A donor and its image at an impenetrable interface

Let r₁ and r₂ be the distances from z = −0.25 and z = 0.25 on the axis. An electron is kept to z > 0, with ψ = 0 on the boundary and H = −½∇² − 0.5/r₁ − 1/r₂ (its own image is neglected), in effective atomic units. Enclose E, the lowest level that is even in y, in the continuum (y, z) plane.

Bounds are rounded outwards (lower ones down, upper ones up), as are the least and greatest ratios before they are added. Gaps come from the printed numbers.

Removing the wall and merging the charges gives E ≥ −9/2. Dropping the image and moving the wall up to the nucleus instead gives E ≤ −2/9.

With ξ, η = (r₁ ± r₂)/0.5 and ψ = f(ξ)g(η), 2r₁r₂(H − ε)ψ/ψ = α(ξ) + β(η), where
  αf = (1 − ξ²)f″ − ξf′ − (0.125εξ² + 0.75ξ)f,
  βg = (η² − 1)g″ + ηg′ + (0.125εη² − 0.25η)g.
For positive f and g that vanish at the wall, min α + min β ≥ 0 proves E ≥ ε, and max α + max β ≤ 0 proves E ≤ ε, since (H − ε)ψ/ψ then has one sign (Barta). Write ε = −p²/0.125. Put t = (ξ − 1)/(ξ + 1) in f and η = 1 − t in g, with derivatives in t from now on. The form f = e^(−pξ)(ξ + 1)^σ u(t), with σ = 0.375/p − 0.5, keeps α bounded. When a quotient's numerator and denominator are expanded in t^j(1 − t)^(n − j), it is a weighted mean of the ratios of their coefficients.

At p = 0.318:
  5618αu = −(5618t − 11236t² + 5618t³)u″ − (2809 − 10750.096t + 795t²)u′ − (3766.861368 + 684t)u,
  u = 14 + t,
  α = (−55545.059152 − 2592.765368t − 1479t²)/[5618(14 + t)],
  with ratios −55545.059152/78652 ≈ −0.70621, −113682.883672/162922 ≈ −0.69777, −59616.82452/84270 ≈ −0.70745.
  βg = −(2t − t²)g″ − (1 − t)g′ − (0.351124 − 0.452248t + 0.101124t²)g, and a finite β needs g″(1) = 0,
  g = (1 − t)(259 − 16t + 5t² + 3t³ − 2t⁴ + t⁵) = 259 − 275t + 21t² − 2t³ − 5t⁴ + 3t⁵ − t⁶,
  β = (184.058884 − 3.249784t − 47.182704t² + 112.825852t³ − 103.446628t⁴ + 34.441008t⁵ + 0.654496t⁶ − 0.101124t⁷)/(259 − 16t + 5t² + 3t³ − 2t⁴ + t⁵),
  with ratios 184.058884/259 ≈ 0.71065, 1285.162404/1797 ≈ 0.71517, 3798.555156/5348 ≈ 0.71028, 6270.226512/8853 ≈ 0.70826, 6253.095/8805 ≈ 0.71018, 3745.719/5262 ≈ 0.71184, 1243.5/1750 ≈ 0.71057, 178/250 ≈ 0.71200.
Since −0.7075 + 0.7082 > 0, E ≥ −0.8090.

At p = 0.314:
  49298αu = −(49298t − 98596t² + 49298t³)u″ − (24649 − 92062.288t + 5495t²)u′ − (33746.342392 + 6649t)u,
  u = 13 + t,
  α = (−463351.451096 − 28121.054392t − 12144t²)/[49298(13 + t)],
  with ratios −463351.451096/640874 ≈ −0.7230, −954823.956584/1331046 ≈ −0.7173, −503616.505488/690172 ≈ −0.7297.
  βg = −(2t − t²)g″ − (1 − t)g′ − (0.348596 − 0.447192t + 0.098596t²)g,
  g = (1 − t)(410 − 25t + 9t² + 2t³ − t⁴ + t⁵) = 410 − 435t + 34t² − 7t³ − 3t⁴ + 2t⁵ − t⁶,
  β = (292.07564 − 11.93638t − 17.741524t² + 63.792436t³ − 79.644384t⁴ + 35.00702t⁵ + 0.545788t⁶ − 0.098596t⁷)/(410 − 25t + 9t² + 2t³ − t⁴ + t⁵),
  with ratios 292.07564/410 ≈ 0.7124, 2032.5931/2845 ≈ 0.7144, 6044.228636/8469 ≈ 0.7137, 10018.686516/14022 ≈ 0.7145, 9982.02992/13947 ≈ 0.7157, 5955.955984/8335 ≈ 0.7146, 1971/2772 ≈ 0.7110, 282/396 ≈ 0.7121.
Since −0.717 + 0.716 < 0, E ≤ −0.7887.

Polynomials fitted to flatten α and β do better, and are checked exactly. Numerical solutions guide the fits and each ε. The ranges are taken at ε ≈ E, and gaps are relative to the free level's binding 2 for charge 1.
degree | range of α | range of β | lower | upper | relative gap | seconds
2 | 6.6e-4 | 0.35 | −0.90 | −0.47 | 0.22 | 0.1
3 | 1.3e-4 | 0.064 | −0.843 | −0.755 | 0.044 | 0.09
4 | 2.9e-5 | 0.013 | −0.808 | −0.790 | 0.0090 | 0.1
6 | 2.1e-6 | 4.6e-4 | −0.79988 | −0.79928 | 3.0e-4 | 0.1
8 | 2.1e-7 | 1.6e-5 | −0.799597 | −0.799576 | 1.1e-5 | 0.1
11 | 8.9e-9 | 9.0e-8 | −0.79958693 | −0.79958679 | 7.0e-8 | 0.2
α and β approach the separation constants −0.7123 and 0.7123 (uncertified).

Varying the nucleus's z:
nucleus's z | lower | upper
0.175 | −0.6344 | −0.6343
0.225 | −0.7342 | −0.7341
0.25 | −0.7996 | −0.7995
0.35 | −1.1345 | −1.1344